Four particles with a nuclear force without exchange: the lowest level of each permutation symmetry

Four particles of equal mass move in the three-dimensional continuum at zero total momentum, with H = Σpᵢ²/2m + Σv(rᵢⱼ) over 6 pairs and v(r) = 61 exp(−r²) − 60 exp(−(r/1.8)²). Units are MeV and fm, with ħ²/m = 41.47. Functions of their positions are sorted by Young diagrams, from the symmetric [4] to the antisymmetric [1,1,1,1]. Bound the bottom E of the spectrum for each diagram with at most four columns (as spin and isospin require of nucleons). Which orderings follow?

Bounds and ranges are rounded outwards (lower ends down, upper ends up). Gaps come from the printed numbers.

Pairs. At zero total momentum H is the sum over pairs of ap² + v with a = 82.94/4 (Hall–Post), so an even pair is above that operator's lowest even level, and an odd pair above its lowest odd one (0 if there is none). These are at least −5.117 and 0. On average, even pairs outnumber odd ones by the diagram's content, Σ(column − row).
Stars. H is also half the sum, over each choice of a central particle, of the others moving independently around it in ap² + v with a = 41.47/3 (Lévy-Leblond). They must fill its levels as if each column of the diagram were one kind of fermion. Let Fₙ be the sum of the lowest n states; labels such as 1p count the levels within a partial wave. A column of length n then contributes [(4 − n)Fₙ + nFₙ₋₁]/2. The lowest states are at or above −8.179 (1s) and 0 (the continuum).
diagram | content | even, odd pairs | pairs: E ≥
[4] | 6 | 6, 0 | −30.71
[3,1] | 2 | 4, 2 | −20.47
[2,2] | 0 | 3, 3 | −15.36
[2,1,1] | −2 | 2, 4 | −10.24
[1,1,1,1] | −6 | 0, 6 | 0
Stars beat pairs for none of these; for [1,1,1,1] they give 2 F₃ ≥ −16.36.

Upper bounds come from one determinant for each column, a product that has exactly that symmetry because the columns fill nested sets of oscillator orbitals, the lowest being exp(−r²/2s), filled in the order x, y, z, xx, xy, xz, yy, …. With Q quanta, their internal kinetic energy is 41.47(Q + 4.5)/2s, and their potential energy is a sum of Talmi integrals Iₖ, the means of v in the densities r²ᵏ exp(−r²/2s). The gap to the best lower bound is relative to the size of the lower bound. Where no s binds, separated particles give 0.
diagram | Q | ⟨V⟩ | s | E ≤ | gap
[4] | 0 | 6I₀ | 1.88 | −28.48 | 7.3%
[3,1] | 1 | 4I₀ + 2I₁ | 2.31 | −7.29 | 64%
[2,2] | 2 | (11/4)I₀ + (5/2)I₁ + (3/4)I₂ | – | 0 | –
[2,1,1] | 2 | 2I₀ + 4I₁ | – | 0 | –
[1,1,1,1] | 3 | 6I₁ | – | 0 | –

What follows. The bounds order 5 of the 10 pairs of diagrams, through chains of these steps: [4] is below [3,1], [2,2] and [2,1,1]; [3,1] is below [1,1,1,1]. The step from [4] to [3,1] costs between 8 and 24.